Bounds from concavity in the spinless t–V model on the chain at n = 1/6

Spinless fermions move on an infinite one-dimensional lattice. The bonds are j–(j+1). Each site has two bonds.

  H = Σ_bonds [−t T_ij + V n_i n_j],

with T_ij = c†_i c_j + h.c. and n_i = c†_i c_i. Here t = 1 and V = −1. There are n = 1/6 fermions per site, and e is the ground-state energy per site. What do energy bounds at other values of V prove about w = ⟨∂H/∂V⟩ per site, in any ground state at V = −1?

Bounds on e and w are rounded outwards (lower ones down, upper ones up), and a tiny safety margin can shift even round values. Gaps come from the printed numbers.

Here w = ⟨n_i n_j⟩, averaged over equivalent terms. The ground state at V = −1 is a trial state at any other V, so e(V) ≤ e(−1) + (V + 1)w. A lower bound at a larger V therefore limits w from below, and one at a smaller V from above.

Lower bounds come from Anderson's argument. In a symmetry-averaged state equivalent terms have equal means, so one cell of H − μ Σ n_i has the same mean as any cluster operator h with the same total coefficient for each type of term. That mean is at least the lowest level of h over all particle numbers. The coefficients are optimized on the sites 0 1 2 3 4 5, and then on 0 1 2 3 4 5 6 7 8 9 10 11 12, in 0.9 s a point. Upper bounds are from matrix-product states of bond dimension up to 56. The gap between the two is given relative to the energy that the upper bound gains over uncorrelated sites, filled at random.

At V = −1, with sites numbered from 1 as listed, the coefficients on six sites, at μ = −1.78, round to
  h = −0.45(T_12 + T_56)/2 − 0.35(T_23 + T_45)/2 − 0.2 T_34 − 0.42(n_1 n_2 + n_5 n_6)/2 − 0.39(n_2 n_3 + n_4 n_5)/2 − 0.19 n_3 n_4 + 0.38(n_1 + n_6)/2 + 0.73(n_2 + n_5)/2 + 0.67(n_3 + n_4)/2.
With 0, 1, 2, … fermions the lowest levels are about 0.000, −0.037, −0.035, 0.04, 0.22, 0.47, 0.78. The proved minimum gives e ≥ −0.0367 − 1.78 × 1/6 ≥ −0.3334.

At V = −2, the coefficients on six sites, at μ = −2, round to
  h = −0.43(T_12 + T_56)/2 − 0.38(T_23 + T_45)/2 − 0.19 T_34 − 0.86(n_1 n_2 + n_5 n_6)/2 − 0.76(n_2 n_3 + n_4 n_5)/2 − 0.38 n_3 n_4 + 0.43(n_1 + n_6)/2 + 0.81(n_2 + n_5)/2 + 0.76(n_3 + n_4)/2.
The levels are about 0.000, 0.000, 0.000, 0.000, 0.000, 0.000, 0.000. The proved minimum gives e ≥ −0.0001 − 2 × 1/6 ≥ −0.3335. Keeping more decimals of the minimum gives −0.3334.

The table's other lower bounds, including all those on 13 sites, come from separate certificates that are not shown. Unless stated otherwise, what follows uses the better lower bound in each row.
V | lower bound, 6 sites | lower bound, 13 sites | upper bound | uncorrelated sites | gap
−4 | −0.6667 | −0.6667 | – | – | –
−3 | −0.5001 | −0.5001 | – | – | –
−2 | −0.3334 | −0.3334 | −0.3333 | −0.0556 | 0.036%
−1.5 | −0.3334 | −0.3274 | – | – | –
−1 | −0.3334 | −0.3242 | −0.3220 | −0.0278 | 0.75%
−0.75 | −0.3334 | −0.3232 | – | – | –
−0.5 | −0.3334 | −0.3223 | −0.3197 | −0.0139 | 0.85%
−0.25 | −0.3334 | −0.3217 | – | – | –
0 | −0.3334 | −0.3211 | – | – | –

The chords from V = −1 are:
  to −4: w ≤ (−0.3220 + 0.6667)/3 ≤ 0.115
  to −3: w ≤ (−0.3220 + 0.5001)/2 ≤ 0.090
  to −2: w ≤ (−0.3220 + 0.3334) ≤ 0.012
  to −1.5: w ≤ (−0.3220 + 0.3274)/0.5 ≤ 0.011
  to −0.75: w ≥ (−0.3232 + 0.3220)/0.25 ≥ −0.005
  to −0.5: w ≥ (−0.3223 + 0.3220)/0.5 ≥ −0.001
  to −0.25: w ≥ (−0.3217 + 0.3220)/0.75 ≥ 0.000
  to 0: w ≥ (−0.3211 + 0.3220) ≥ 0.000
So 0.000 ≤ w ≤ 0.011, from V = 0 and −1.5. The trial state has 0.006 (uncertified). With six sites the range is −0.012 to 0.012. The short chord to −0.75 is not the best, and over so small a step the gap 0.0022 amounts to 0.0088 in w.

At V = −2 the best chords go to −1.5 and −4: w ≥ (−0.3274 + 0.3333)/0.5 ≥ 0.011 and w ≤ (−0.3333 + 0.6667)/2 ≤ 0.167, against 0.027 in the trial state.
At V = −0.5 the best chords go to 0 and −1.5: w ≥ (−0.3211 + 0.3197)/0.5 ≥ −0.003 and w ≤ (−0.3197 + 0.3274) ≤ 0.008, against 0.004 in the trial state.
Thus w falls by at least 0.003 from V = −2 to −0.5. Concavity also fills in the table: e(−0.875) is at least the average of −0.3242 and −0.3232, so at least −0.3237, and at most −0.3220 + 0.125 × (0.011) ≤ −0.3206.